Enclosing the natural occupation numbers of 2-azabutadiene

2-Azabutadiene, C₃H₅N, is the planar all-trans zigzag CH₂–N–CH–CH₂, numbered 1 to 4 in that order. Its chain bonds lie in the yz plane at ±30° to +y, with the even atoms towards +z, and all its angles are 120°. It has C1–N2 = 1.27, N2–C3 = 1.39, C3–C4 = 1.34 and C–H = 1.09 Å. Ĥ is the Coulomb Hamiltonian of 4 π electrons (26 more are frozen) in 4 orbitals: π₁² π₂² of Hartree–Fock (RHF) in cc-pVDZ, and the 2 virtual π combinations closest to the STO-3G space. Its rounded integrals define a finite-basis problem, not the continuum one. Energies are in mEh, with totals counted from E(RHF) = −170.925 Eh. The Fock levels are π₁ −501 (45% on N2), π₂ −339 (42% on C4), π₃ 204 (40% on C1) and π₄ 364 (37% on C3). Percentages are uncertified weights of orbitals on atoms and, below, of vectors in excitations i → a of the RHF determinant (only the largest are listed).

ψ is the lowest of 20 ¹A′ states (in Cs), and n₁ ≥ … ≥ n₄ are the eigenvalues of its spin-summed one-electron density matrix. Given sharp floors L under its energy and β under the next level, bound them from the energies E and occupations of trial states φ: the normalized Møller–Plesset wavefunctions through a given order. Bounds are rounded outwards. Widths are taken from the printed bounds; other table entries, intermediate steps and diagnostics use unrounded values.

As an exception, sums of occupations come from their rounded bounds. The margin (±) from Weyl's inequality is rounded up.

The second ¹A′ level (22% π₂² → π₃²), rounded down, is β = 287. A verified Cholesky factorization of Ĥ − β plus a rank-one term proves that only ψ lies below it (this step needs the whole matrix, and is not timed below). A converged Temple bound gives L ≈ −55.166. By Eckart, the angle between φ and ψ has sin²θ ≤ (E − L)/(β − L). Half of any orbital's occupation is a probability, sin²α, and no measurement separates two states by more than their angle, so α moves by at most θ. By min–max this holds for each n_k.

Order 2 lies 2.8697 above L, so θ ≤ arcsin √(2.8697/342.166) ≈ 0.09171. Its n₃ = 0.0566 has α = 0.1691, so ψ's lies between 2 sin²(0.1691 − θ) and 2 sin²(0.1691 + θ), in [0.011, 0.133]. Its n₂ = 1.9429 has α = 1.4010, so ψ's lies between 2 sin²(1.4010 − θ) and 2 sin²(1.4010 + θ), in [1.866, 1.988]. Weyl's inequality with the trace distance gives only n₃ = 0.0566 ± 0.184, which does not even prove it positive. The last column divides by the uncertified true n₃ = 0.0932.
φ | dimension | ms to find φ | E − L | θ ≤ | true θ (uncertified) | n₂ of φ | of ψ | n₃ of φ | of ψ | width/n₃
RHF | 1 | <0.1 | 55.2 | 0.414 | 0.27 | 2 | [1.677, 2] | 0 | [0, 0.323] | 3.5
order 1 | 15 | 0.2 | 12.2 | 0.190 | 0.13 | 1.9733 | [1.818, 2] | 0.0263 | [0, 0.181] | 1.9
order 2 | 20 | 0.3 | 2.87 | 0.0918 | 0.064 | 1.9429 | [1.866, 1.988] | 0.0566 | [0.011, 0.133] | 1.3
order 3 | 20 | 0.4 | 0.680 | 0.0446 | 0.031 | 1.9243 | [1.886, 1.955] | 0.0753 | [0.045, 0.113] | 0.73
order 4 | 20 | 0.4 | 0.159 | 0.0216 | 0.015 | 1.9148 | [1.896, 1.932] | 0.0851 | [0.068, 0.104] | 0.39
order 6 | 20 | 0.6 | 0.00864 | 0.00503 | 0.0037 | 1.9083 | [1.9040, 1.9125] | 0.0919 | [0.0877, 0.0962] | 0.091
order 8 | 20 | 0.7 | 0.000625 | 0.00136 | 0.0012 | 1.9071 | [1.9059, 1.9083] | 0.0930 | [0.0919, 0.0942] | 0.025

With order 8's θ ≤ 0.00136:
occupation | φ's natural orbital | in φ | α | in ψ
n₁ | 93% π₁ | 1.9443 | 1.4032 | [1.9434, 1.9453]
n₂ | 93% π₂ | 1.9071 | 1.3536 | [1.9059, 1.9083]
n₃ | 100% π₃ | 0.0930 | 0.2174 | [0.0919, 0.0942]
n₄ | 100% π₄ | 0.0555 | 0.1673 | [0.0545, 0.0564]

The weak occupations, from n₃ on, add up to [0.1464, 0.1506], while 4 less the others gives [0.1464, 0.1507]. Between 0.02 and 1.98, a common rule for choosing active orbitals, lie n₁ to n₄, and provably no others. Lowering L by 0.1 would widen n₃ to [0.079, 0.109], by 1 to [0.052, 0.144] and by 10 to [0.004, 0.285].

Varying C3–C4, with new orbitals, order 8 gives:
C3–C4 | E − L | β − L | θ ≤ | n₂ of φ | of ψ | n₃ of φ | of ψ
1.20 Å | 0.000251 | 394 | 0.000799 | 1.9188 (π₂) | [1.9182, 1.9195] | 0.0812 (π₃) | [0.0806, 0.0819]
1.34 Å | 0.000625 | 342 | 0.00136 | 1.9071 (π₂) | [1.9059, 1.9083] | 0.0930 (π₃) | [0.0919, 0.0942]
1.50 Å | 0.00145 | 294 | 0.00222 | 1.8755 (π₂) | [1.8733, 1.8777] | 0.1247 (π₃) | [0.1225, 0.1269]
1.60 Å | 0.00220 | 271 | 0.00286 | 1.8467 (π₂) | [1.8436, 1.8497] | 0.1536 (π₃) | [0.1505, 0.1567]

So n₃ rises at each step from 1.20 Å to 1.60 Å.